The ground-state spin of Cu₆Fe₄ as a 10-site fragment of the kagome lattice

Sites 1, 2, 7, 9 are Fe³⁺ (s = 5/2); sites 3, 4, 5, 6, 8, 10 are Cu²⁺ (s = 1/2). H = Σ J Sᵢ·Sⱼ over 11 bonds (model values, cm⁻¹):
J = 60 on 1–3, 2–3, 4–5, 5–6, 6–7, 7–8, 8–9, 9–10
J = 20 on 1–2
J = −20 on 3–5, 4–6
Without diagonalizing, which total spin from 0 to 13 has the least energy E(S)? M is the total Sᶻ.

Bounds are rounded outwards (lower ones down, upper ones up) unless marked “about”. Differences and the percentage come from the printed bounds.

Lieb–Mattis fails on the loop 1–2–3–1, with its 3 antiferromagnetic bonds. A best collinear state turns 2, 3, 5, 7, 9 down and frustrates 2–3, for an energy −615 + 2×75 = −465 and |M| = 4. A matrix-product state certifies E(3) ≤ −655.52. Any sector with a lower bound above that is out.

Split H − 60M into solvable pieces, whose minima add up to a lower bound. S(A) sums the spins on the sites A, and a ⊗ b → c gives the sizes of two spins and of their sum. M′ is a piece's own M:
  −20 S₃·S₅ is least at 1/2 ⊗ 1/2 → 1: 20×(−0.25) = −5
  60 S₄·S₅ − 60M′ is least at 1/2 ⊗ 1/2 → 0: 60×(−0.75) − 60×0 = −45
  −20 S₄·S₆ is least at 1/2 ⊗ 1/2 → 1: 20×(−0.25) = −5
  22 S₅·S₆ is least at 1/2 ⊗ 1/2 → 0: 22×(−0.75) = −16.5
  10 S₆·S₇ − 30M′ is least at 1/2 ⊗ 5/2 → 2: 10×(−1.75) − 30×2 = −77.5
  48 S₉·S₁₀ − 30M′ is least at 5/2 ⊗ 1/2 → 2: 48×(−1.75) − 30×2 = −144
  40 S₃·S(1,2) is least at 1/2 ⊗ 5 → 9/2: 40×(−3) = −120
  38 S₆·S(5,7) is least at 1/2 ⊗ 3 → 5/2: 38×(−2) = −76
  12 S₇·S(6,8) − 30M′ is least at 5/2 ⊗ 1 → 3/2: 12×(−3.5) − 30×(3/2) = −87
  48 S₈·S(7,9) is least at 1/2 ⊗ 5 → 9/2: 48×(−3) = −144
  12 S₉·S(8,10) − 30M′ is least at 5/2 ⊗ 1 → 3/2: 12×(−3.5) − 30×(3/2) = −87
  10 S(1,2,3)² − 60M′ is least at spin 5/2: 10×8.75 − 60×(5/2) = −62.5
Bonds in several pieces get their full J: 40 + 20 = 60 on 1–3; 38 + 22 = 60 on 5–6; 38 + 12 + 10 = 60 on 6–7; 48 + 12 = 60 on 7–8, 8–9, 9–10. The pieces' fields total 60 on 1…5; 2×30 = 60 on 6…10. Subtract the squares' s(s+1) terms, 182.5. The sum is −5 − 45 − 5 − 16.5 − 77.5 − 144 − 120 − 76 − 87 − 144 − 87 − 62.5 − 182.5 = −1052, so at M = S, E(S) ≥ −1052 + 60S. That reaches −655.52 at S ≈ 6.61, and excludes S ≥ 7.

A moment bound minimizes ⟨H⟩ requiring only ⟨O†O⟩ ≥ 0 for spin polynomials O of a given degree (at degree 3, scalars and vectors on connected sites), and that S² acts as S(S+1) in the moments used. Optimality adds two facts about a sector's lowest state: ⟨[H, Sᵢ·Sⱼ×Sₖ]⟩ = 0, and ⟨[O, [H, O]]⟩ ≥ 0 for O = Σ c Sᵢ·Sⱼ. Certified bounds on E(S) (costs are for S = 3), with a dash where one wasn't run:
S | multiplets | degree 1 (37 moments, <0.1 s) ≥ | degree 2 (569, 0.4 s) ≥ | + optimality (569, 0.7 s) ≥ | + degree 3 (942, 1 s) ≥ | trial ≤
0 | 294 | −952.17 | −583.83 | – | – | –
1 | 822 | −977.03 | −617.65 | – | – | –
2 | 1200 | −974.61 | −646.42 | −646.23 | −646.12 | −646.10
3 | 1392 | −969.23 | −655.85 | −655.67 | −655.54 | −655.52
4 | 1396 | −961.10 | −654.48 | −654.28 | −654.13 | −654.08
5 | 1236 | −948.67 | −643.86 | – | – | –
6 | 972 | −927.89 | −613.85 | – | – | –
The spins not listed are already excluded.

Degree 1 removes none; degree 2 removes S = 0, 1, 2, 4, 5 and 6. E(3) is enclosed to 0.02 cm⁻¹ (0.0031% of 655.52). So the ground state has S = 3, and not the collinear 4. The lowest level of another spin lies between −654.13 + 655.52 = 1.39 and −654.08 + 655.54 = 1.46 cm⁻¹ higher. In H − hM, no higher spin crosses before h = 1.39 cm⁻¹, about 1.5 T at g = 2 (0.9337 cm⁻¹ per tesla).

Uncertified mean ⟨Sᶻᵢ⟩ at M = S = 3 in the last relaxation (trial state in brackets): −0.26 (−0.26) on {1,2}, 0.14 (0.14) on {3}, −0.20 (−0.20) on {4}, 0.20 (0.20) on {5}, −0.33 (−0.33) on {6}, 2.20 (2.20) on {7}, −0.37 (−0.37) on {8}, 2.21 (2.21) on {9}, −0.33 (−0.33) on {10}.